A particle in a polyomino of 19 squares

· A · · · · · ·
· B C D · E · ·
F G H I J K L M
· N O · · P Q ·
· R S · · · · ·

A to S are unit squares. Bound the lowest eigenvalue λ of the continuum −∇² in the lettered region, with ψ = 0 on its walls. Which shared edges matter most to the lower bound?

Bounds are rounded outwards (lower ones down, upper ones up). Gaps, losses and percentages come from the printed bounds.

Enlarging the region lowers λ, so the enclosing 8×5 box gives λ ≥ π²(1/64 + 1/25) ≥ 0.5489. Rounding it into a disc of the same area 19 also lowers it (Faber–Krahn), so λ ≥ 2.4048²π/19 ≥ 0.9562. Along a wall-to-wall chord of length ℓ, the kinetic energy is at least π²/ℓ² per unit probability. Summed over the axis-parallel chords through a point, 1/ℓ² is 1/64 + 1/25 = 89/1600 in G; 1/64 + 1/16 = 5/64 in H; 1/64 + 1/9 = 73/576 in K; 1/25 + 1/9 = 34/225 in B; 1/16 + 1/9 = 25/144 in C; 1/64 + 1/4 = 17/64 in I and L; and no less in A, D, E, F, J, M, N, O, P, Q, R and S. So λ ≥ 89π²/1600 ≥ 0.5489.

The inscribed 2×4 rectangle BCGHNORS gives λ ≤ 5π²/16 ≤ 3.085. A better trial state mixes the normalized ground states of three rectangles, each extended by zero: u₁ on BCGHNORS (2×4, level 3.085), u₂ on BCDGHI (3×2, level 3.565) and u₃ on FGHIJKLM (8×1, level 10.03). Where they overlap, (∫uᵢuⱼ, ∫∇uᵢ·∇uⱼ) is (0.486, 0.834) for u₁u₂; (0.257, 0.199) for u₁u₃; (0.376, 0.987) for u₂u₃. These are rounded to the safe side, and ψ = 10u₁ + 6u₂ + u₃ has ∫ψ² ≥ 204.972 and ∫|∇ψ|² ≤ 562.774, so λ ≤ 2.746.

Hersch's method gives each shared edge its own number p, and adds p∫ψ² over that edge to the energy on one side and −p∫ψ² on the other, which changes nothing in total. Each square then separates into intervals with these Robin coefficients at their ends (∞ at walls), and λ is at least the lowest square's level. The table gives each interval's two coefficients and its ground state, with rounded constants and coordinates measured within the square, and adds up the exact levels, each rounded down.

square | x ends: ground state | y ends: ground state | level ≥
A | (∞, ∞): sin(πx) | (−2.79, ∞): sinh(2.77(1−y)) | 9.869 − 7.663 = 2.206
B | (∞, −0.09): sin(1.51x) | (−0.77, 2.79): sinh(0.277(1−y) + 0.10) | 2.284 − 0.077 = 2.207
C | (0.09, 0.62): cos(0.784x − 0.11) | (−0.41, ∞): sin(1.26(1−y)) | 0.614 + 1.575 = 2.189
D | (−0.62, ∞): sin(1.03(1−x)) | (−0.59, ∞): sin(1.06(1−y)) | 1.057 + 1.133 = 2.190
E | (∞, ∞): sin(πx) | (−2.79, ∞): sinh(2.77(1−y)) | 9.869 − 7.663 = 2.206
F | (∞, −2.79): sinh(2.77x) | (∞, ∞): sin(πy) | −7.663 + 9.869 = 2.206
G | (2.79, −0.23): sin(1.00x + 0.34) | (0.56, 0.77): cos(1.09y − 0.47) | 1.001 + 1.187 = 2.188
H | (0.23, 1.25): cos(1.07x − 0.21) | (0.76, 0.41): cos(1.02y − 0.64) | 1.150 + 1.043 = 2.193
I | (−1.25, 2.76): sinh(1.15(1−x) + 0.44) | (∞, 0.59): sin(1.88y) | −1.326 + 3.517 = 2.191
J | (−2.76, 0.93): cosh(2.77(1−x) + 0.35) | (∞, ∞): sin(πy) | −7.678 + 9.869 = 2.191
K | (−0.93, 1.06): sinh(0.907(1−x) + 1.3) | (1.53, 2.79): sin(1.74(1−y) + 0.56) | −0.822 + 3.015 = 2.193
L | (−1.06, 2.79): sinh(0.890(1−x) + 0.33) | (0.28, ∞): sin(1.73(1−y)) | −0.793 + 2.996 = 2.203
M | (−2.79, ∞): sinh(2.77(1−x)) | (∞, ∞): sin(πy) | −7.663 + 9.869 = 2.206
N | (∞, −0.1): sin(1.50x) | (1.1, −0.56): sinh(0.254y + 0.24) | 2.263 − 0.065 = 2.198
O | (0.1, ∞): sin(1.63(1−x)) | (1.07, −0.76): sinh(0.676y + 0.74) | 2.663 − 0.458 = 2.205
P | (∞, 0.89): sin(1.99x) | (∞, −1.53): sinh(1.33y) | 3.964 − 1.769 = 2.195
Q | (−0.89, ∞): sin(0.568(1−x)) | (∞, −0.28): sin(1.37y) | 0.322 + 1.874 = 2.196
R | (∞, 0.02): sin(1.58x) | (∞, −1.1): sinh(0.553y) | 2.507 − 0.307 = 2.200
S | (−0.02, ∞): sin(1.56(1−x)) | (∞, −1.07): sinh(0.461y) | 2.427 − 0.213 = 2.214

Hence λ ≥ 2.188, set by G. Subdividing tightens this. Each row below uses the optimal p on its grid for the lower bound, and Rayleigh–Ritz with piecewise biquadratic functions for the upper one. Graded parts grow as 1:3:5:… from both ends.

parts per side | numbers p | functions | lower | upper | gap/upper | time
1 | 23 | 47 | 2.195 | 2.405 | 8.7% | 8 ms
2 equal | 122 | 245 | 2.255 | 2.378 | 5.2% | 20 ms
4 equal | 548 | 1097 | 2.308 | 2.367 | 2.5% | 50 ms
8 equal | 2312 | 4625 | 2.336 | 2.363 | 1.1% | 0.2 s
8 graded | 2312 | 4625 | 2.347 | 2.361 | 0.59% | 0.3 s
16 graded | 9488 | 18977 | 2.3563 | 2.3601 | 0.16% | 1.1 s

The certificate's 2.188 closes 88% of the gap between Faber–Krahn's 0.9562 and the upper bound 2.3601.

The undivided squares give 2.195 with optimal p. Here one edge at a time is held at p = 0, a plain Neumann cut, and the others are re-optimized.

edge | size of its best p | λ ≥ | loss
F–G | 2.79 | 1.856 | 0.339
H–I | 1.25 | 1.913 | 0.282
H–O | 0.76 | 2.016 | 0.179
B–G | 0.77 | 2.079 | 0.116
G–N | 0.57 | 2.113 | 0.082
A–B | 2.79 | 2.116 | 0.079
C–H | 0.41 | 2.122 | 0.073
N–R | 1.10 | 2.143 | 0.052
O–S | 1.08 | 2.147 | 0.048
I–J | 2.76 | 2.151 | 0.044
C–D | 0.62 | 2.157 | 0.038
D–I | 0.59 | 2.159 | 0.036
G–H | 0.23 | 2.164 | 0.031
N–O | 0.10 | 2.192 | 0.003

No other edge costs more than the last row.